Frustrated array of π junctions at offset charge 1/2 on the hexagonal close-packed lattice: moment bootstrap

On the infinite hexagonal close-packed lattice, each site has a phase θ and an integer charge n = −i∂/∂θ. A site has 6 in-plane bonds and 6 interlayer bonds. With ν = n − 1/2 and θ_ij = θ_i − θ_j,
H = ½ Σ ν_i² + 0.1 Σ_in-plane cos θ_ij + 0.3 Σ_interlayer cos θ_ij.
Bound the ground-state energy per site, e.

Bounds and proved ranges are rounded outwards (lower ends down, upper ends up). Gaps come from the rounded bounds.

A first lower bound is an uncertainty relation. Let C + iS = −0.1 Σ_in-plane exp i(θ − θ_j) − 0.3 Σ_interlayer exp i(θ − θ_j) around a site, so that C² + S² ≤ 5.76. For A = ν − i(0.4)S, A†A ≥ 0 reads ν² ≥ 0.4C − 0.16S². A site's energy is at least ½ν² − ½C ≥ 0.08C² − 0.3C − 0.4608, so e ≥ −0.74205. Using instead ν² ≥ 1/4 and C ≤ 2.4 gives −1.075.

Trial states give the upper bounds −0.120 from a mean-field product with ⟨n⟩ = 0.50 and |⟨exp iθ⟩| = 0.74; −0.127 from a product of clusters of 4 sites.

The bootstrap works with the moments of a large periodic lattice's ground state, which stays a ground state when averaged over the space group, complex conjugation, the global phase and (θ, ν) → (−θ, −ν). Let 1 be a neighbour of site 0 across an in-plane bond and 2 be a neighbour across an interlayer bond, with a prime for another such neighbour, and average over the choices. Products are Weyl-ordered. Then
e = ½⟨ν²⟩ + 0.3⟨cos(θ₀ − θ₁)⟩ + 0.9⟨cos(θ₀ − θ₂)⟩.
Minimizing this under constraints that the ground state obeys gives a lower bound. For any operators O, the matrix ⟨O†O′⟩ is positive (positivity), and ⟨[H, O]⟩ = 0 (stationarity). As no O can lower the energy, the matrix G(O, O′) = ½⟨O†[H, O′] + O′†[H, O]⟩ is positive too (stability). For example,
⟨[H, ν₀ exp i(θ₀ − θ₁)]⟩ = 0.05 + ¼⟨cos(θ₁ − θ₁′)⟩ + 0.9⟨cos(θ₁ − θ₂)⟩ − ⟨ν₀ν₁ cos(θ₀ − θ₁)⟩ + ⟨ν₀² cos(θ₀ − θ₁)⟩ − 0.05⟨cos(2θ₀ − 2θ₁)⟩ − ¼⟨cos(2θ₀ − θ₁ − θ₁′)⟩ − 0.9⟨cos(2θ₀ − θ₁ − θ₂)⟩ = 0
⟨[H, ν₀ exp i(θ₀ − θ₂)]⟩ = 0.15 + 0.3⟨cos(θ₁ − θ₂)⟩ + ¾⟨cos(θ₂ − θ₂′)⟩ − ⟨ν₀ν₂ cos(θ₀ − θ₂)⟩ + ⟨ν₀² cos(θ₀ − θ₂)⟩ − 0.15⟨cos(2θ₀ − 2θ₂)⟩ − 0.3⟨cos(2θ₀ − θ₁ − θ₂)⟩ − ¾⟨cos(2θ₀ − θ₂ − θ₂′)⟩ = 0
G(ν, ν) = −0.3⟨cos(θ₀ − θ₁)⟩ − 0.9⟨cos(θ₀ − θ₂)⟩
G(exp(iθ), exp(iθ)) = 1/2
G(ν exp(iθ), ν exp(iθ)) = 1/8 + (3/2)⟨ν²⟩ − 0.3⟨cos(θ₀ − θ₁)⟩ − 0.9⟨cos(θ₀ − θ₂)⟩
G(exp(iθ), ν exp(iθ)) = 1/4 + ⟨ν²⟩

The first rung is positivity for the operators 1, ν₀, and ν_j and exp ±iθ_0j for the 12 neighbours j of site 0. Later rungs add stationarity and stability, which grow with the moments in use, and these groups of operators (not counting any that the first rung has):
phases (13 operators): exp iθ within one step
doubles (24 operators): exp 2iθ_ij on bonds at site 0
kicks (74 operators): exp iθ_i times 1, ν_i, ν_j or exp iθ_ij on the same bonds
currents (48 operators): ν_i exp ±iθ_ij there
integers: ⟨O†N(N − 1)O′⟩ is positive for phase factors O, as N = n₀ or n₀ + n_j is a whole number
Each dual certificate is checked in interval arithmetic. Its residual is controlled by a priori bounds from ⟨ν²⟩ ≤ 2.7, which holds because e is at most the energy of n = 0.

Each row keeps the earlier constraints. Where there was a choice, the first column shows the gap that each candidate would leave, and the best was taken. Gaps to −0.127 are relative to the best trial state's gain over the state n = 0, which is 1/8 + 0.127 = 0.252.
gap if added | added | moments | largest matrix | e ≥ | gap | seconds (other candidates excluded)
– | first rung | 29 | 38 | −0.242 | 46% | 0.02
phases 46%, doubles 45%, kicks 28%, currents 28%, integers 45%, stationarity 46%, stability 46% | kicks | 112 | 74 | −0.198 | 28% | 0.1
phases 28%, doubles 28%, currents 28%, integers 27%, stationarity 27%, stability 28% | stationarity | 112 | 74 | −0.194 | 27% | 0.1
phases 27%, doubles 27%, currents 27%, integers 27%, stability 26% | stability | 841 | 74 | −0.192 | 26% | 3
phases 26%, doubles 25%, currents 22%, integers 24% | currents | 841 | 86 | −0.182 | 22% | 6
phases 22%, doubles 22%, integers 20% | integers | 1107 | 86 | −0.177 | 20% | 8
phases 20%, doubles 19% | doubles | 1436 | 110 | −0.176 | 19% | 15
– | phases | 1436 | 110 | −0.176 | 19% | 12
The last rung has 106 stationarity equations. Its gap is 24% without currents, 23% without stability, 22% without stationarity, 22% without integers, 20% without kicks, 20% without doubles and still 19% without phases.

Some optimal moments of the first and last rungs follow. They are uncertified, and quantities at an optimum use their unrounded values. Extremizing a moment on the last rung, with the energy held below the best trial state's, proves a range for it. A dash marks a first-rung moment that isn't in e, or a range that wasn't calculated.
moment | first rung | last rung | proved range
⟨ν²⟩ | 0.22 | 0.35 | 0.27 to 0.53
⟨cos(θ₀ − θ₁)⟩ | 0.17 | 0.29 | −0.17 to 0.60
⟨cos(θ₀ − θ₂)⟩ | −0.45 | −0.49 | −0.63 to −0.24
⟨ν₀ν₁⟩ | – | 0.002 | –
⟨cos(2θ₀ − 2θ₁)⟩ | – | 0.068 | –
At the last optimum, G(exp(iθ), ν exp(iθ))² ≤ G(exp(iθ), exp(iθ)) G(ν exp(iθ), ν exp(iθ)) reads 0.603² ≤ 0.500 × 1.01. In all, −0.176 ≤ e ≤ −0.127. Fitted to the last rung's moments, the operator A ≈ ν₀ + 0.011i Σ_in-plane sin θ_0j + 0.27i Σ_interlayer sin θ_0j − 0.0063i Σ_in-plane sin 2θ_0j + 0.055i Σ_interlayer sin 2θ_0j has ⟨A†A⟩ = 0.0054 before rounding, against 0.35 for its first term alone, so its square is a nearly tight constraint.

With kicks, stationarity, stability, currents and integers added, at other Josephson couplings:
factor | e ≥ | trial state's e | ⟨ν²⟩
1/4 | 0.064 | 0.080 | 0.251 to 0.304
1/2 | −0.009 | 0.022 | 0.25 to 0.38
2 | −0.562 | −0.502 | 0.43 to 0.74
4 | −1.458 | −1.385 | 0.76 to 1.03